Saturation field of competing exchange on a modulated simple cubic lattice, J = (−1, 0.6, 1, 0.6)

Spins 1/2 sit on an infinite simple cubic lattice with a periodic pattern of couplings. Its 3D cell has eight sites (A1, A2, B1 to B6), and B3(0,1,0) is B3 shifted by (0,1,0) cells. Each cell's 24 bonds form four symmetry classes:
class 1, J₁ = −1: A1–B1, A1–B3(0,1,0), A1–B6, A2–B2, A2–B4(0,−1,0), A2–B5 (making three-arm stars)
class 2, J₂ = 0.6: B1–B2, B1–B4(0,0,−1), B2–B3(−1,0,0), B3–B5(0,0,−1), B4–B6(−1,0,0), B5–B6 (making hexagons)
class 3, J₃ = 1: A1–B1(1,0,0), A1–B3, A1–B6(0,0,−1), A2–B2(0,0,1), A2–B4, A2–B5(−1,0,0) (making three-arm stars)
class 4, J₄ = 0.6: B1–B2(0,1,0), B1–B4, B2–B3, B3–B5, B4–B6, B5–B6(0,−1,0) (making hexagons)
H = Σ J Sᵢ·Sⱼ − h Σ Sᶻᵢ counts each bond once, with ħ = 1. Bound h*, the least h at which the fully polarized state is a ground state.

Bounds are rounded outwards (lower ones down, upper ones up). Gaps come from the printed bounds.

Let p₁, p₂, p₃, p₄ average the singlet projector Π = 1/4 − S·S by class, and n average ν = 1/2 − Sᶻ. A cell's energy exceeds the polarized state's by 6p₁ − 3.6 p₂ − 6p₃ − 3.6 p₄ + 8hn. Since 0 ≤ Πᵢⱼ ≤ νᵢ + νⱼ, and the antiferromagnetic couplings sum to 3 at A1 and 3.4 at B1, h* ≤ 3.4.

Give a magnon, or one flipped spin, the amplitudes u = 3, 3, 0, 4, −4, −4, 0, 4 on A1, A2, B1, B2, B3, B4, B5, B6, changing sign with each step along the second or third axis. A bond's Π is then (Δu)²/2, and by class Σ(Δu)² is 4 × 1² + 2 × 3² = 22, 4 × 4² + 2 × 8² = 192, 2 × 3² + 4 × 7² = 214 and 4 × 4² + 2 × 8² = 192. So h* ≥ (−22 + 0.6 × 192 + 214 + 0.6 × 192)/(2 × 82) = 528/205 > 2.575.

This optimized state lies below the polarized one for h under its entry, by interval arithmetic.
state | h* ≥
one magnon, with Bloch phases (116°, −116°, −116°) per cell | 2.650
A search for compact bound states of two, three or four magnons found none that beats one magnon.

Spread the coefficients of 6p₁ − 3.6 p₂ − 6p₃ − 3.6 p₄ + 8hn over a cluster to make an operator W, perhaps with added terms whose weights cancel over equivalent places. If W ≥ 0, then summing its symmetry copies shows that no state lies below the polarized one, so h* ≤ h. Here is one of 12 clusters tried with tuned weights, the best trade-off of bound and simplicity in its size range:
I, a class-4 bond with four of its ten neighbours: B1, B2(0,1,0), A1(−1,0,0), A2(0,1,−1), B4(0,0,−1), B3(−1,1,0)
The table has the best h at which a search by Newton's method certified each, to 0.001, with the number of free weights in brackets.
cluster | sites | equal weights | tuned weights | added pair terms | added three-site terms | gap relative to 2.650 | seconds
I | 6 | 4.360 | 2.651 (1) | none free | none free | 0.038% | 0.6

At h = 2.66, number the sites of I from 1 to 6 and share out these weights evenly:
Π, class 1, total 6: 6 over 3–6, 4–5
Π, class 2, total −3.6: −3.6 over 1–5, 2–6
Π, class 3, total −6: −6 over 1–3, 2–4
Π, class 4, total −3.6: −3.6 over 1–2
ν, A sites, total 5.32: 5.32 over 3, 4
ν, B sites, total 15.96: 13.76 over 1, 2; 2.2 over 5, 6
With 1 to 6 flipped spins, W's lowest levels are 0.0080, 0.15, 0.84, 1.6, 8.1, 21. Interval Cholesky factorization proves W ≥ 0.0079 outside the polarized state, where it vanishes, so h* ≤ 2.66. The table's 2.651 comes from a separate certificate at that h, with the weights tuned to seven decimals.

The best upper bound is the table's entry for I with tuned weights, whose certificate isn't printed. So 2.650 ≤ h* ≤ 2.651. The two sides are only 0.001 apart.